The ³K terms of f⁴ with Coulomb repulsion: a test of Hund's first rule by pair counting

Four electrons occupy the 14 states of one l = 3 shell, as in Pm³⁺, without spin–orbit coupling. They interact with the Slater–Condon parameters F₂ = 340, F₄ = 49 and F₆ = 5 cm⁻¹ (F₂ = F²/225, F₄ = F⁴/1089, F₆ = F⁶/7361.64, and F⁰ is dropped). Bound E, the lowest of the two ³K terms, and compare it with the term that Hund's rules pick.

Bounds are rounded outwards (lower ones down, upper ones up). Gaps and percentages come from the printed numbers.

H = Σ V_λ n_λ, where n_λ counts the pairs of orbital angular momentum λ, and the V_λ for λ = 0, 1, … are
¹S: 60 F₂ + 198 F₄ + 1716 F₆ = 38682
³P: 45 F₂ + 33 F₄ − 1287 F₆ = 10482
¹D: 19 F₂ − 99 F₄ + 715 F₆ = 5184
³F: −10 F₂ − 33 F₄ − 286 F₆ = −6447
¹G: −30 F₂ + 97 F₄ + 78 F₆ = −5057
³H: −25 F₂ − 51 F₄ − 13 F₆ = −11064
¹I: 25 F₂ + 9 F₄ + F₆ = 8946
Hund's term ⁵I occurs once and contains the determinant with m = 3, 2, 1, 0 up. That has n₁ = 3/7, n₃ = 5/3 and n₅ = 82/21, so E(⁵I) = −49455.

Minimizing ⟨H⟩ over mean n_λ ≥ 0, under conditions that every state obeys, bounds E from below. Of the 6 pairs, spin 1 makes Y = n₁ + n₃ + n₅ = S(S + 1)/2 + 3·4·2/8 = 4 triplets. L = 7 fixes X = 2 n₁ + 6 n₂ + 12 n₃ + 20 n₄ + 30 n₅ + 42 n₆ at 56 + 4·2·12 = 152. So E ≥ −52318, at n₃ = 4/9, n₄ = 2 and n₅ = 32/9. The squares of the charge and spin multipoles of rank k ≤ 6 can't be negative: G_k = 4 + 2 Σ R_k n_λ ≥ 0 and G′_k = 12 + 2 (Σ_(λ odd) − 3 Σ_(λ even)) R_k n_λ ≥ 0, with the 6j symbol R_k = 7(−1)^λ{3 3 λ; 3 3 k}. With v particles unpaired (the seniority), the quasi-spin Casimir gives n₀ = (4 − v)(12 − v)/28. Only v = 4 occurs here, so n₀ = 0.

Each step imposes the violated condition that raises the bound most.
1. G₂ = 4 + (60 n₀ + 45 n₁ + 19 n₂ − 10 n₃ − 30 n₄ − 25 n₅ + 25 n₆)/30 is −10/9 there. Imposing G₂ ≥ 0 gives E ≥ −45782, at n₂ = 5/7, n₄ = 92/77, n₅ = 4 and n₆ = 1/11.
Now all 12 hold. The linear program's multipliers give a certificate, in which no term after the first is negative in this sector. Using Σ n_λ = 6,
H = −45782 + 24549 n₀ + 7448 n₁ + 2394 n₃ + 6840 G₂ − 7812 (Y − 4) + 66.5 (X − 152) ≥ −45782.

The best ³K vector in 4 determinants, with n_λ ≈ 0, 0.08, 0.43, 0.78, 0.93, 3.15, 0.64, gives E ≤ −35747. Its excess of 10035 over −45782 comes from the certificate's terms (multiplier times value in the unrounded state), led by 6840·1.11 for G₂ (75.7%), 2394·0.776 for n₃ (18.5%) and 7448·0.0751 for n₁ (5.6%). The linear program (2 ms) leaves a gap of 73% of 13708, that vector's distance to ⁵I. For O cubic in the fermion operators, O†O + OO† ≥ 0 has no three-body part. These T1 and T2 conditions (90 ms) raise the bound to −40144 (gap 32%).
So 9311 ≤ E − E(⁵I) ≤ 13708 cm⁻¹, with the lower bound from the run with T1 and T2, whose own certificate isn't printed. The ³K terms obey Hund's first rule, as is proved from step 1 on.

Lower and upper bounds on the lowest term of each of these types, measured from ⁵I:
term | how many | linear program | + T1, T2 | at most
³P | 3 | 10988 | 14847 | 21259
³D | 2 | 9962 | 13637 | 20565
³F | 4 | 8423 | 12463 | 23651
³G | 3 | 6964 | 10935 | 18760
³H | 4 | 5884 | 9134 | 17462
³I | 2 | 4587 | 8126 | 24529
³K | 2 | 3673 | 9311 | 13708
³L | 1 | 4737 | 11743 | 18931
³M | 1 | 11634 | 19670 | 22351